A strict-correlation bound on the ground state of two electrons hopping on 8 sites of a diamond lattice

A finite lattice model has two spin-½ electrons, at most two per site. With coordinates in units of 1/√3, the sites are A (2,0,0), B (2,4,0), C (1,1,1), D (3,3,1), E (2,2,2), F (0,4,2), G (3,1,3), H (1,3,3). The Coulomb pair energy 100/r is rounded to w = 100, 61, 52, 43, 40, 35 at squared distances r² = 1, 8/3, 11/3, 16/3, 19/3, 8. A pair on one site has w = 150. A trap 20r² around E gives the rounded site energies v = A 53, B 53, C 20, D 20, E 0, F 53, G 20, H 20. With n_i counting the particles on site i, the Hamiltonian is Ĥ = T + Σ v_i n_i + W, where W is the total repulsion and T hops with amplitude −t = −30 along the bonds AC, BD, CE, DE, EG, EH, FH. E₀ is its lowest eigenvalue.

Bounds are rounded outwards (lower ones down, upper ones up). Gaps come from the printed numbers.

The pair energies are
    A   B   C   D   E   F   G   H
A 150  43 100  52  61  35  52  40
B     150  52 100  61  61  40  52
C         150  61 100  52  61  61
D             150 100  52  61  61
E                 150  61 100 100
F                     150  40 100
G                         150  61
H                             150

Upper bounds. Without hopping, a best configuration (list of occupied sites) is CD, with repulsion 61 and site energy 40, so E₀ ≤ 101. A trial vector from diagonalizing 64 states of least |S_z| gives E₀ ≤ −8.10, with ⟨n⟩ = A 0.06, B 0.06, C 0.30, D 0.30, E 0.72, F 0.06, G 0.20, H 0.30. Gaps are relative to the 109.10 that hopping gains.

Lower bounds. For any potential u, Ĥ = (T + Σ (v_i + u_i) n_i) + (W − Σ u_i n_i). The first part describes free fermions, and is at least the sum of its lowest filled levels, which are rounded down here. The second is classical, and is at least its minimum over the 36 configurations.
1. Take u = 0. The filled levels sum to −2·53.64 = −107.28. The classical minimum is 35, at AF. So E₀ ≥ −72.28 (gap 59%).
2. Take u = −v, which leaves bare hopping. The filled levels sum to −2·65.67 = −131.34. The classical minimum is 61 + 40 = 101, at CD (tied with CG, CH, DG, DH and GH). So E₀ ≥ −30.34 (gap 20%).
3. Take the mean field of the trial occupations, Σ_{j≠i} w_ij ⟨n_j⟩ + 75⟨n_i⟩, rounded and shifted: u = (0, 3, 35, 35, 54, 2, 29, 34). The filled levels sum to −2·11.82 = −23.64. The classical minimum is 61 − 70 = −9, at CD. So E₀ ≥ −32.64 (gap 22%).
4. Maximize over u, which is Kohn–Sham theory with the strictly correlated functional, and round: u = (0, 0, 39, 39, 78, 0, 39, 39). The filled levels sum to −2·0.47 = −0.94. The classical minimum is 61 − 78 = −17, at AE (tied with 12 others). So E₀ ≥ −17.94 (gap 9.0%).

Before u is rounded, mixtures of the free ground states and of the classical minima share one density, A 0.10, B 0.10, C 0.31, D 0.31, E 0.62, F 0.10, G 0.16, H 0.31 (uncertified; rounding makes them total 2.01). The determinant of the filled levels is itself a trial state, with energy at most −1.3. The gap of 9.84 has two sources: the trial vector lies 3.46 above step 4's sum of levels and 6.38 above its classical minimum. Eight of the vector's likeliest configurations are
configuration | repulsion W | Σu | W − Σu above its minimum | probability
EE | 150 | 156 | 11 | 0.116
EH | 100 | 117 | 0 | 0.113
CE | 100 | 117 | 0 | 0.112
DE | 100 | 117 | 0 | 0.111
EG | 100 | 117 | 0 | 0.069
CH | 61 | 78 | 0 | 0.059
CD | 61 | 78 | 0 | 0.057
DH | 61 | 78 | 0 | 0.057

Changing the hopping, with u optimized anew and each gap relative to that hopping's gain:
t | E₀ ≥, with u = 0 | E₀ ≥, best u | E₀ ≤ | gap
2 | 33.4 | 97.01 | 99.43 | 154%
5 | 26.6 | 85.92 | 92.23 | 72%
20 | −30.3 | 24.69 | 34.18 | 14%
30 | −72.3 | −17.94 | −8.10 | 9.0%
50 | −158.2 | −104.57 | −94.21 | 5.3%
200 | −812.4 | −760.22 | −748.84 | 1.3%